Diffusion coefficient of a two-lane exclusion process

Each site of an infinite chain is a rung, with no particle (0), one in the upper (U) or lower (L) lane, or both (2). Strings of adjacent sites change at these rates:
U0 ⇌ 0U: 4 both ways
UL ⇌ 02: 1 both ways
20 ⇌ LU: 1 both ways
2L ⇌ L2: 1/4 both ways
U ⇌ L: 1/2 forward, 1/3 back
In equilibrium the sites are independent, and 0, U, L, 2 have probabilities 1/2, 1/6, 1/4, 1/12. Particles are conserved, so there is no gap: if nothing else is conserved, hydrodynamics predicts that a wave of small wave number k relaxes at the rate Dk². Bound the Green–Kubo coefficient D.

Bounds are rounded outwards (lower ones down, upper ones up). Percentages come from the printed bounds, and the one after “at least” is rounded down.

The density is 7/12, and the particle number's variance per site is χ = 59/144. By the Varadhan–Spohn formula, Dχ is the infimum of ΣPc(d + δG)². The sum is over the forward moves, of probability P, rate c and particle displacement d, and δG is the change in any weighted count G of local patterns. G = 0 gives Dχ ≤ (1/12)(4) + (1/24) + (1/24) + (1/48)(1/4) = 27/64, so D ≤ 243/236.

Upper bounds. Let N count a pattern, with * for any site. Scaling one count optimally removes b²/A, where b = ΣPc·d·δG and A = ΣPc·δG². For G = N(LU) − N(UL), the flux Pc splits by (d, δG), apart from (0, 0), as (0, −1): 35/1728, (0, 1): 35/1728, (1, −2): 145/6912, (1, −1): 449/3456, (1, 0): 1513/6912, (1, 1): 5/96. The distinct gains from a pattern of up to 2 sites that contains no 0, alone or less its mirror image:
G | b | A | D ≤
N(UL) | 23/384 | 67/384 | 0.9795
N(U2) | 3/128 | 155/3456 | 0.9998
N(L2) | −1/96 | 113/4608 | 1.019
N(LU) − N(UL) | −23/192 | 353/1152 | 0.9154
N(2U) − N(U2) | −3/64 | 323/3456 | 0.9723
N(2L) − N(L2) | 1/48 | 5/96 | 1.010
Together, N(LU) − N(UL), N(2U) − N(U2) and N(2L) − N(L2) have A = [[1059,−11,102], [−11,323,−62], [102,−62,180]]/3456 and b = (−23/192, −3/64, 1/48). The weights −A⁻¹b = (0.444, 0.419, −0.507) remove b·A⁻¹b, and give D ≤ 0.8261.

Lower bounds. Take other reversible rates a, of either sign, on the same moves, such that forward minus backward rates in a window equal h(window less its last site) − h(window less its first). Then ΣPa·δG = 0 for every G, and Cauchy–Schwarz gives Dχ ≥ (ΣPad)²/Σ(Pa²/c).
With each rule padded to 2 sites (an odd extra site goes on the right), take a = 1 for U0→0U, 1 for UL→02, 1 for 20→LU, 1 for 2L→L2, and otherwise 0. Then h = [U] + [2], where brackets test a pattern. So Dχ ≥ (3/16)²/(3/16), and D ≥ 27/59.
With each rule padded to 3 sites (an odd extra site goes on the right), take a = 37 for U00→0U0, 37 for U0U→0UU, 37 for U0L→0UL, 37 for U02→0U2, 22 for UL0→020, 22 for ULU→02U, 22 for ULL→02L, 22 for UL2→022, 22 for 200→LU0, 22 for 20U→LUU, 22 for 20L→LUL, 22 for 202→LU2, 12 for 2L0→L20, 12 for 2LU→L2U, 12 for 2LL→L2L, 12 for 2L2→L22, 9 for 0UU→0LU, 9 for 0UL→0LL, 15 for 0U2→0L2, −9 for UU0→UL0, 6 for UU2→UL2, −9 for LU0→LL0, 6 for LU2→LL2, −15 for 2U0→2L0, −6 for 2UU→2LU, −6 for 2UL→2LL, and otherwise 0. Then h = 37[U*] − 9[UU] − 9[UL] − 15[U2] + 6[LU] + 6[LL] + 10[L2] + 22[2*]. So Dχ ≥ (31/6)²/(1587/16), and D ≥ 0.6568.

Optimizing over all patterns, or all such rates, within a window:
sites | independent choices of a | D ≥ | D ≤ | seconds
2 | 1 | 0.4576 | 0.8261 | <0.01
3 | 3 | 0.6568 | 0.7741 | 0.04
4 | 15 | 0.6744 | 0.7575 | 0.7
5 | 59 | 0.7222 | – | 1

So 0.7222 ≤ D ≤ 0.7575, a width of 4.7% of the upper bound. The uncorrelated estimate G = 0 is too high by at least 35%. With the same rates at other densities (a on 4 sites, G on 3):
density | bound from G = 0 | D ≥ | D ≤
47/532 | 1.508 | 1.350 | 1.425
17/70 | 1.351 | 1.049 | 1.170
11/10 | 0.6174 | 0.3925 | 0.4306
69/44 | 0.3330 | 0.2457 | 0.2552